Entropy of a lattice gas with plaquette interactions

Each site of the infinite square lattice is empty (0) or occupied (1). Every 2×2 block has Boltzmann weight 1 with no particle, one particle, just an adjacent pair, just a diagonal pair or four particles; and is otherwise forbidden. Bound κ = lim Z^(1/N), where Z sums these weights on a rectangle of N sites with free boundaries. The entropy per site is ln κ.

Bounds are rounded outwards (lower ones down, upper ones up), and the gaps between them come from the printed numbers.

Let λₙ and μₙ be the growth factors of Z per row on an open strip and on a cylinder, with rows of n sites. Building Z column by column instead uses a matrix S that is symmetric, because the weights are mirror symmetric. Rayleigh's principle for S, with half of a strip as trial vector, gives κ^(n−m) ≥ λₙ/λₘ for odd m < n, and tr Sⁿ gives κⁿ ≤ μₙ for even n (Calkin–Wilf).

Each growth factor is the top eigenvalue of a transfer matrix T. Rows equivalent under spatial symmetry form one class, as do those joined by a slash, which continue alike. Entry (i, j) sums the weights of all rows of class j that can follow one of class i. Rows that are forbidden, or that nothing can follow, are left out.

Strip of 1, on 0, 1: T = [1 1; 1 1], so λ₁ = 2.
Strip of 2, on 00, 01, 11: T = [1 2 1; 1 2 0; 1 0 1] has the characteristic factor x³ − 4x² + 2x + 2, so λ₂ ≈ 3.1701. Closing it changes nothing, so μ₂ = λ₂.
Strip of 3, on 000, 001, 010/101, 011, 111: T = [1 2 2 2 1; 1 2 2 1 0; 1 2 2 0 0; 1 1 0 1 0; 1 0 0 0 1] maps (40, 35, 32, 17, 9) to (217, 191, 174, 92, 49), so 92/17 ≤ λ₃ ≤ 191/35. Numerically, λ₃ ≈ 5.4396.
Cylinder of 3, on 000, 001, 011, 111: T = [1 3 3 1; 1 3 1 0; 1 1 1 0; 1 0 0 1] has the characteristic factor x⁴ − 6x³ + 4x² + 8x − 6, so μ₃ ≈ 4.9020.
Strip of 4, on 0000, 0001, 0010, 0011, 0101, 0110, 0111, 1001, 1011, 1111: T = [1 2 2 2 2 1 2 1 2 1; 1 2 2 1 2 1 1 1 1 0; 1 2 2 1 2 0 0 1 1 0; 1 1 1 2 0 0 0 0 1 0; 1 2 2 0 2 0 0 1 0 0; 1 2 0 0 0 1 0 1 0 0; 1 1 0 0 0 0 1 0 0 0; 1 2 2 0 2 1 0 1 0 0; 1 1 1 1 0 0 0 0 1 0; 1 0 0 0 0 0 0 0 0 1] maps (40, 35, 32, 17, 29, 17, 9, 30, 15, 5) to (366, 320, 294, 156, 262, 157, 84, 279, 139, 45), so 45/5 ≤ λ₄ ≤ 84/9. Numerically, λ₄ ≈ 9.1623.
Cylinder of 4, on 0000, 0001, 0011, 0101, 0111, 1111: T = [1 4 4 2 4 1; 1 4 2 2 1 0; 1 2 2 0 0 0; 1 4 0 2 0 0; 1 1 0 0 1 0; 1 0 0 0 0 1] maps (29, 23, 12, 19, 7, 4) to (239, 190, 99, 159, 59, 33), so 239/29 ≤ μ₄ ≤ 59/7. Numerically, μ₄ ≈ 8.2809.
Cylinder of 6, on 000000, 000001, 000011, 000101, 000111, 001001, 001011, 001111, 010101, 010111, 011011, 011111, 111111: T = [1 6 6 6 6 3 12 6 2 6 3 6 1; 1 6 4 6 3 3 8 2 2 3 1 1 0; 1 4 4 2 2 1 4 1 0 0 1 0 0; 1 6 2 6 1 3 4 0 2 1 0 0 0; 1 3 2 1 2 0 0 0 0 1 0 0 0; 1 6 2 6 0 3 4 0 2 0 1 0 0; 1 4 2 2 0 1 3 0 0 0 0 0 0; 1 2 1 0 0 0 0 1 0 0 0 0 0; 1 6 0 6 0 3 0 0 2 0 0 0 0; 1 3 0 1 1 0 0 0 0 1 0 0 0; 1 2 2 0 0 1 0 0 0 0 1 0 0; 1 1 0 0 0 0 0 0 0 0 0 1 0; 1 0 0 0 0 0 0 0 0 0 0 0 1] maps (112, 89, 47, 72, 26, 71, 38, 15, 60, 21, 20, 9, 5) to (2640, 2103, 1110, 1704, 618, 1677, 891, 352, 1411, 498, 475, 210, 117), so 210/9 ≤ μ₆ ≤ 618/26. Numerically, μ₆ ≈ 23.608.

Each eigenvalue lies between a Rayleigh quotient and the largest ratio (Tv)ᵢ/vᵢ of a positive vector (Collatz–Wielandt), and what follows uses those enclosures unrounded, or the exact values. The table skips some odd n, takes the best m, and gives the least gap so far in ln κ over the entropy, Δ ≈ 0.527 per site.
n | m | κ ≥ | κ ≤ | gap/Δ | time
2 | 1 | 1.5850 | 1.7805 | 22% | <0.01 s
3 | 1 | 1.6491 | – | 15% | <0.01 s
4 | 3 | 1.6843 | 1.6964 | 1.4% | <0.01 s
5 | 3 | 1.6898 | – | 0.74% | <0.01 s
6 | 5 | 1.69289 | 1.69373 | 0.094% | <0.01 s
8 | 7 | 1.693559 | 1.693621 | 0.0069% | <0.01 s
10 | 9 | 1.6936104 | 1.6936151 | 0.00053% | <0.01 s
12 | 11 | 1.69361445 | 1.69361482 | 4.1×10⁻⁵% | 0.03 s
14 | 13 | 1.693614767 | 1.693614795 | 3.1×10⁻⁶% | 0.1 s
15 | 13 | 1.693614783 | – | 1.3×10⁻⁶% | 0.1 s

Parity matters here: λ₃/λ₂ = 1.716 exceeds κ.

Altogether 1.693614783 ≤ κ ≤ 1.693614795, so 0.5268651695 ≤ ln κ ≤ 0.5268651767. With activities exp(∓0.0002) for state 1, μ₁₄ gives κ ≤ 1.693513805 and κ ≤ 1.693715796. By convexity, with κ ≥ 1.693614783, its share ρ of the sites obeys 0.298122 ≤ ρ ≤ 0.298209.